The order of the levels of a harmonic trap with a Gaussian dimple

In the continuum in three dimensions, H = −½∇² + V(r) (ħ = 1, unit mass), with V(r) = r²/2 − e^(−2r²). A level's label starts with its number of radial nodes plus one. In what order do the lowest levels come, and how short a proof does each step have?

Bounds are rounded outwards (lower ones down, upper ones up), and each staircase's heights away from the curve that it bounds, sometimes with an extra margin. Gaps between levels come from the printed numbers.

At a fixed energy ε, the reduced radial function obeys w″ = Qw, with Q = ℓ(ℓ + 1)/r² + 2(V − ε). By Sturm's theorem its zeros count the sector's levels below ε, and raising Q can only remove zeros. So a staircase above Q can prove that one level is below ε, and a staircase below Q that the next is above. The table lists consecutive levels from a validated integration, with the running number of states, not counting spin. It then gives the uncertified kinetic energy, the gap to the next level, between the middles of their intervals and relative to the lower one's kinetic energy, a separating ε, and the fewest steps found for the two staircases, with at most 60 each and round radii.

level | E between | states | ⟨T⟩ | gap | ε | steps
1s | 1.2890 and 1.2891 | 1 | 0.865 | 132% | 1.9 | 5 + 2
1p | 2.431 and 2.432 | 4 | 1.31 | 70% | 2.9 | 8 + 6
2s | 3.350 and 3.351 | 5 | 1.79 | 7.1% | 3.41 | 58 + 35
1d | 3.477 and 3.478 | 10 | 1.78 | 53% | 3.9 | 9 + 7
2p | 4.4188 and 4.4189 | 13 | 2.30 | 3.2% | – | none found
1f | 4.4927 and 4.4928 | 20 | 2.26 | 39% | 4.9 | 9 + 8
3s | 5.3807 and 5.3808 | 21 | 2.78 | 3.0% | – | none found
2d | 5.4632 and 5.4633 | 26 | 2.78 | 1.2% | – | none found
1g | 5.4976 and 5.4977 | 35 | 2.75 | – | – | –

Three of these pairs of staircases are written out below. On a step of height ±k², let a be k times its length. Then y = w′/w becomes k(y + k tanh a)/(k + y tanh a) for +k², and k(y − k tan a)/(k + y tan a) for −k². w starts at zero, and the last step adds a zero if it's entered with y < −k. A wall is an infinitely high step, which starts w at zero or ends the count. Each row gives the radius where a step ends, its height (proved in interval arithmetic), a, the new y and the zeros so far. The proof itself uses unrounded a and y.

For 1p < 2.9, Q = 2/r² − 5.8 + r² − 2e^(−2r²), and a staircase above Q must give at least one zero:
r | height | a | y | zeros
0.295 | wall | – | ∞ | 0
0.55 | 15.59 | 1.007 | 5.165 | 0
0.8 | 0.03 | 0.04330 | 2.258 | 0
1.55 | −2.58 | 1.205 | −0.4138 | 0
1.95 | −1.47 | 0.4850 | −1.283 | 0
2.4 | 0.31 | 0.2505 | −2.641 | 0
3.4 | 5.94 | 2.437 | 3.582 | 1
∞ | wall | – | – | 1

For 2s > 2.9, Q = −5.8 + r² − 2e^(−2r²), and a staircase below Q must give at most one zero:
r | height | a | y | zeros
0.55 | −7.81 | 1.537 | 0.09434 | 0
1.45 | −6.59 | 2.310 | 3.030 | 1
1.85 | −3.73 | 0.7725 | 0.4539 | 1
2.25 | −2.38 | 0.6171 | −0.5301 | 1
2.7 | −0.74 | 0.3871 | −1.176 | 1
∞ | 1.48 | – | k ≈ 1.217 | 1

For 1d < 3.9, Q = 6/r² − 7.8 + r² − 2e^(−2r²), and a staircase above Q must give at least one zero:
r | height | a | y | zeros
0.57 | wall | – | ∞ | 0
0.91 | 9.95 | 1.072 | 3.991 | 0
1.2 | −0.1 | 0.09171 | 1.834 | 0
2 | −2.3 | 1.213 | −0.5254 | 0
2.25 | −1.55 | 0.3112 | −1.071 | 0
2.55 | −0.37 | 0.1825 | −1.754 | 0
2.95 | 1.6 | 0.5060 | −3.296 | 0
4 | 8.58 | 3.076 | 3.149 | 1
∞ | wall | – | – | 1

For 2p > 3.9, Q = 2/r² − 7.8 + r² − 2e^(−2r²), and a staircase below Q must give at most one zero:
r | height | a | y | zeros
0.35 | 7.08 | 0.9313 | 3.639 | 0
0.58 | −2.54 | 0.3666 | 1.613 | 0
2 | −5.12 | 3.213 | 1.381 | 1
2.35 | −3.31 | 0.6368 | 0.02248 | 1
2.7 | −1.92 | 0.4850 | −0.7017 | 1
3.1 | −0.24 | 0.1960 | −1.116 | 1
∞ | 2.01 | – | k ≈ 1.418 | 1

For 1f < 4.9, Q = 12/r² − 9.8 + r² − 2e^(−2r²), and a staircase above Q must give at least one zero:
r | height | a | y | zeros
0.72 | wall | – | ∞ | 0
1.05 | 13.16 | 1.197 | 4.356 | 0
1.3 | 1.97 | 0.3509 | 2.360 | 0
1.55 | −1.07 | 0.2586 | 1.301 | 0
2.25 | −2.36 | 1.075 | −0.6005 | 0
2.55 | −1.45 | 0.3612 | −1.301 | 0
2.95 | 0.29 | 0.2154 | −2.433 | 0
3.7 | 4.77 | 1.638 | 12.45 | 1
∞ | wall | – | – | 1

For 3s > 4.9, Q = −9.8 + r² − 2e^(−2r²), and a staircase below Q must give at most two zeros:
r | height | a | y | zeros
1.1 | −11.9 | 3.795 | 4.510 | 1
1.4 | −8.8 | 0.8899 | 0.2946 | 1
2.2 | −7.9 | 2.249 | 4.353 | 2
2.5 | −5 | 0.6708 | 1.013 | 2
2.8 | −3.6 | 0.5692 | −0.1496 | 2
3.1 | −2 | 0.4243 | −0.8280 | 2
3.5 | −0.2 | 0.1789 | −1.366 | 2
∞ | 2.4 | – | k ≈ 1.549 | 2